Stability against breakup of charges (+3, −1, −1, −1, −1) of masses (1, 1, 1, 1, 1) in a plane

Five point charges move in a continuous plane, with H = Σ pᵢ²/2mᵢ + Σᵢ<ⱼ qᵢqⱼ/rᵢⱼ and ħ = 1. Particles 1 to 5 have charges +3, −1, −1, −1, −1 and masses 1, 1, 1, 1, 1. E is the bottom of the spectrum, at zero total momentum. No exclusion principle is imposed, as if identical particles were bosons or all had different internal states. Labels such as 12 name groups of particles. Is there a bound state, and by how much?

All bounds are rounded outwards (lower ones down, upper ones up), with T and the required −V rounded up. Percentages come from the printed numbers and, except the first trial function's, are rounded down.

By the HVZ theorem the continuum starts at the lowest breakup into two fragments. A trial energy proves binding only against lower bounds on those. A fragment with no attraction counts as 0, and a pair with attraction −g/r and ν = 1/mᵢ + 1/mⱼ has −2g²/ν. Triples are bounded below by a verified local energy (Barta) or by their pairs, and quadruples by a splitting into triples. Upper bounds come from Gaussians or from their own breakups. Rounded outwards:
12, 13, 14, 15: g = 3, ν = 2, energy −9
123, 124, 125, 134, 135, 145: [−15.1788, −15.1372], at least 68% below its pair 12
1234, 1235, 1245, 1345: [−19.1603, −18.5257]

The breakups, up to symmetry, are:
fragments | their charges | energy
1234 + 5 | 0, −1 | [−19.1603, −18.5257]
123 + 45 | +1, −2 | [−15.1788, −15.1372]
234 + 15 | −3, +2 | −9
2345 + 1 | −4, +3 | 0
The lowest is 1234 + 5.

A first trial function is exp(−Σ aᵢⱼrᵢⱼ²), with a₁₂ = a₁₃ = a₁₄ = a₁₅ = 1.5 and the rest zero. Its kinetic energy is Σaν ≈ (4 × 1.5 × 2) ≈ 12.00. Each ⟨1/r⟩ is √(2π/Ω), where Ω is the pair's resistance in a network of conductances aᵢⱼ: Ω₁₂ = Ω₁₃ = Ω₁₄ = Ω₁₅ = 0.6667, Ω₂₃ = Ω₂₄ = Ω₂₅ = Ω₃₄ = Ω₃₅ = Ω₄₅ = 1.333. The potential energy is −12 × 3.070 + 6 × 2.171 ≈ −23.81. The total, about −11.81, is 38% short of −19.1603.

Sums of such Gaussians, symmetrized and with every aᵢⱼ locally optimized as a random search adds terms, under a growing cap on their widths, give in ball arithmetic the upper bounds U. Margins are relative, and rounded down.
Gaussians | U | margin below −19.1603 | below −18.5257 (no proof) | seconds
1 | −16.95 | −11.6% | −8.51% | 0.03
4 | −19.44 | 1.45% | 4.93% | 0.2
12 | −19.68 | 2.71% | 6.23% | 1.1
35 | −19.7096 | 2.86% | 6.39% | 3.7
100 | −19.7127 | 2.88% | 6.40% | 16
300 | −19.7130 | 2.88% | 6.40% | 76

U first passes −19.1603 with four Gaussians. The system is bound, by at least 0.552. A separate splitting of H into triples gives E ≥ −21.774, so the binding energy is at most 3.25.

In the last trial state (⟨1/r⟩ is rounded so as to raise the energy, and ⟨r⟩ is uncertified):
pairs | qᵢqⱼ | ⟨1/r⟩ | ⟨r⟩ | ⟨r⟩ of the pair alone
12, 13, 14, 15 | −3 | 4.4815 | 0.506 | 0.333
23, 24, 25, 34, 35, 45 | +1 | 2.3922 | 0.733 | –
Its potential energy is thus V ≤ −39.424, and its kinetic energy is found to be T ≤ 8.8176/m₁ + 2.7239/m₂ + 2.7239/m₃ + 2.7239/m₄ + 2.7239/m₅. For other masses the same state, best dilated, gives E ≤ −V²/(4T). That proves binding if it's below each breakup whose fragments don't have opposite charges, since a 1/r tail binds any that do. For a fragment of three or more, lighter particles keep the lower bound, and ones f times as heavy at worst multiply it by f. For example:
change | T | E ≤ | those breakups ≥ | verdict
m₁ × 0.5 | 28.531 | −13.618 | −19.161 (1234 + 5) | undecided
m₁ × 0.9 | 20.693 | −18.777 | −19.161 (1234 + 5) | undecided
m₁ × 1.1 | 18.912 | −20.545 | −21.077 (1234 + 5) | undecided
m₁ × 2 | 15.305 | −25.387 | −38.321 (1234 + 5) | undecided
m₂ × 0.5 | 22.438 | −17.317 | −19.161 (1234 + 5) | undecided
m₂ × 0.9 | 20.016 | −19.412 | −19.161 (1234 + 5) | bound
m₂ × 1.1 | 19.466 | −19.961 | −21.077 (1234 + 5) | undecided
m₂ × 2 | 18.352 | −21.172 | −38.321 (1234 + 5) | undecided
m₂, m₃, m₄ and m₅ × 0.5 | 30.609 | −12.694 | −19.161 (1234 + 5) | undecided
m₂, m₃, m₄ and m₅ × 0.9 | 20.924 | −18.570 | −19.161 (1234 + 5) | undecided
m₂, m₃, m₄ and m₅ × 1.1 | 18.723 | −20.753 | −21.077 (1234 + 5) | undecided
m₂, m₃, m₄ and m₅ × 2 | 14.266 | −27.236 | −38.321 (1234 + 5) | undecided
At the original masses it's enough that −V ≥ 38.871 > √(4 × 19.714 × 19.1603). The repulsions add up to at most 14.36 and can only raise thresholds, so they could all be 3.8% stronger.